Ground-state energy in 11 dimensions of matter with the softened repulsion 1/(r² + 1)⁷

Identical classical particles lie in 11 dimensions at mean density 1, with the pair energy v(r) = 1/(r² + 1)⁷. Bound e₀, the infimum of the energy per particle e over all periodic configurations, with any cell and any number of particles in it.

Bounds are rounded outwards (lower ones down, upper ones up). Gaps come from the printed bounds, and shares of the slack are rounded so that they add up.

The potential is a mixture of Gaussians, v = ∫ exp(−τr²) dμ with dμ = τ⁶ exp(−τ) dτ/Γ(7). Each is positive and has a positive transform, so it contributes at least the larger of 0 and [(π/τ)^(11/2) − 1]/2. So split v at τ = π into the narrow part s and the wide part w, with ŵ(k) = ∫₀^π (π/τ)^(11/2) exp(−π²k²/τ) dμ. Poisson summation gives
e = b + ½ Σ n s(r) + ½ Σ m ŵ(k),
where n is the mean number of partners at distance r, m ≥ 0 is the Bragg intensity at |k| > 0 (1 for each reciprocal vector of a lattice), and transforms use exp(−2πik·x). Both sums are nonnegative, as in Onsager's argument, so e₀ ≥ b = [ŵ(0) − w(0)]/2 ≈ (0.601792 − 0.041159)/2, which rounds down to 0.280316.

The lowest six of 10 crystals, with both sums taken over all shells and their tails bounded:
crystal | first two r (n) | ½ Σ n s | first two k (m) | ½ Σ m ŵ | e, at most
A₁₁⁺⁴ | 1.433 (132), 1.52 (440) | 0.01048 | 1.396 (132), 1.612 (990) | 0.00790 | 0.29870
A₁₁⁺³ | 1.396 (132), 1.612 (990) | 0.01071 | 1.433 (132), 1.52 (440) | 0.00778 | 0.29881
D₁₁⁺ | 1.414 (220), 1.658 (1024) | 0.01132 | 1.414 (220), 1.658 (1024) | 0.00831 | 0.29995
A₁₁⁺⁶ | 1.357 (132), 1.487 (132) | 0.01342 | 1.345 (132), 1.648 (924) | 0.00977 | 0.30351
A₁₁⁺² | 1.345 (132), 1.648 (924) | 0.01363 | 1.357 (132), 1.487 (132) | 0.00967 | 0.30362
D₁₁ | 1.328 (220), 1.878 (5302) | 0.02209 | 1.065 (22), 1.506 (220) | 0.02006 | 0.32247

The sums can't both be small. For any radial Schwartz function g, Σ n g(r) − Σ m ĝ(k) = ĝ(0) − g(0), so g ≤ s and ĝ ≥ −ŵ give Cohn and Kumar's bound e₀ ≥ b + [ĝ(0) − g(0)]/2. One shell, the same in r and k, satisfies this identity for every cubic in x = πr² times e⁻ˣ if 8x² − 90x + 195 = 0 and n = m = eˣ/((4/11)x − 1). The larger root is x = 8.320, so r = 1.6274 and n = 2028. A cubic can thus gain at most (2028/2)(7.148×10⁻⁶ + 5.515×10⁻⁶), which rounds up to 0.0129. With x = πr² and y = πk², the transform takes x, x², x³ times e⁻ˣ to 5.5 − y, 35.75 − 13y + y², 268.125 − 146.25y + 22.5y² − y³ times e⁻ʸ. So
g = (−0.00806 + 0.00014x + 0.00225x² − 0.000208x³) e⁻ˣ has
ĝ = (0.0173775 + 0.00103y − 0.00243y² + 0.000208y³) e⁻ʸ.
Interval arithmetic proves both inequalities for this pair, which gains 0.01271875: e₀ ≥ 0.2930.

Optimized polynomials, verified in the same way. Gaps are relative to the correlation energy, 0.03512, by which the upper bound undercuts the 0.33382 of uncorrelated particles. The shells (uncertified) are the first with a weight over 0.001 in the relaxed optimum, the cheapest n, m ≥ 0 that obey Poisson's formula to that degree. No configuration need have them.
degree | r (n) | k (m) | lower bound | gap | seconds
3 | 1.627 (2028) | 1.627 (2028) | 0.29315 | 16% | 0.3
7 | 1.567 (1186), 2.191 (3.42×10⁴) | 1.567 (1186), 2.191 (3.42×10⁴) | 0.29548 | 9.2% | 0.2
11 | 1.552 (1038), 2.12 (2.03×10⁴) | 1.552 (1038), 2.12 (2.03×10⁴) | 0.29602 | 7.6% | 0.2
19 | 1.547 (991), 2.093 (1.65×10⁴) | 1.547 (991), 2.093 (1.65×10⁴) | 0.29619 | 7.1% | 0.3
31 | 1.547 (986), 2.089 (1.60×10⁴) | 1.547 (986), 2.089 (1.60×10⁴) | 0.29621 | 7.1% | 0.4
So 0.29621 ≤ e₀ ≤ 0.29870.

On the A₁₁⁺⁴ crystal, the slack n (s − g)/2 or m (ŵ + ĝ)/2 of the last g is shared as 21.5% at r = 1.433, 1.9% at r = 1.52, 16.3% at r = 1.755, 43.7% at k = 1.396, 8.6% at k = 1.612, 3.7% at k = 1.974 and 4.3% farther out.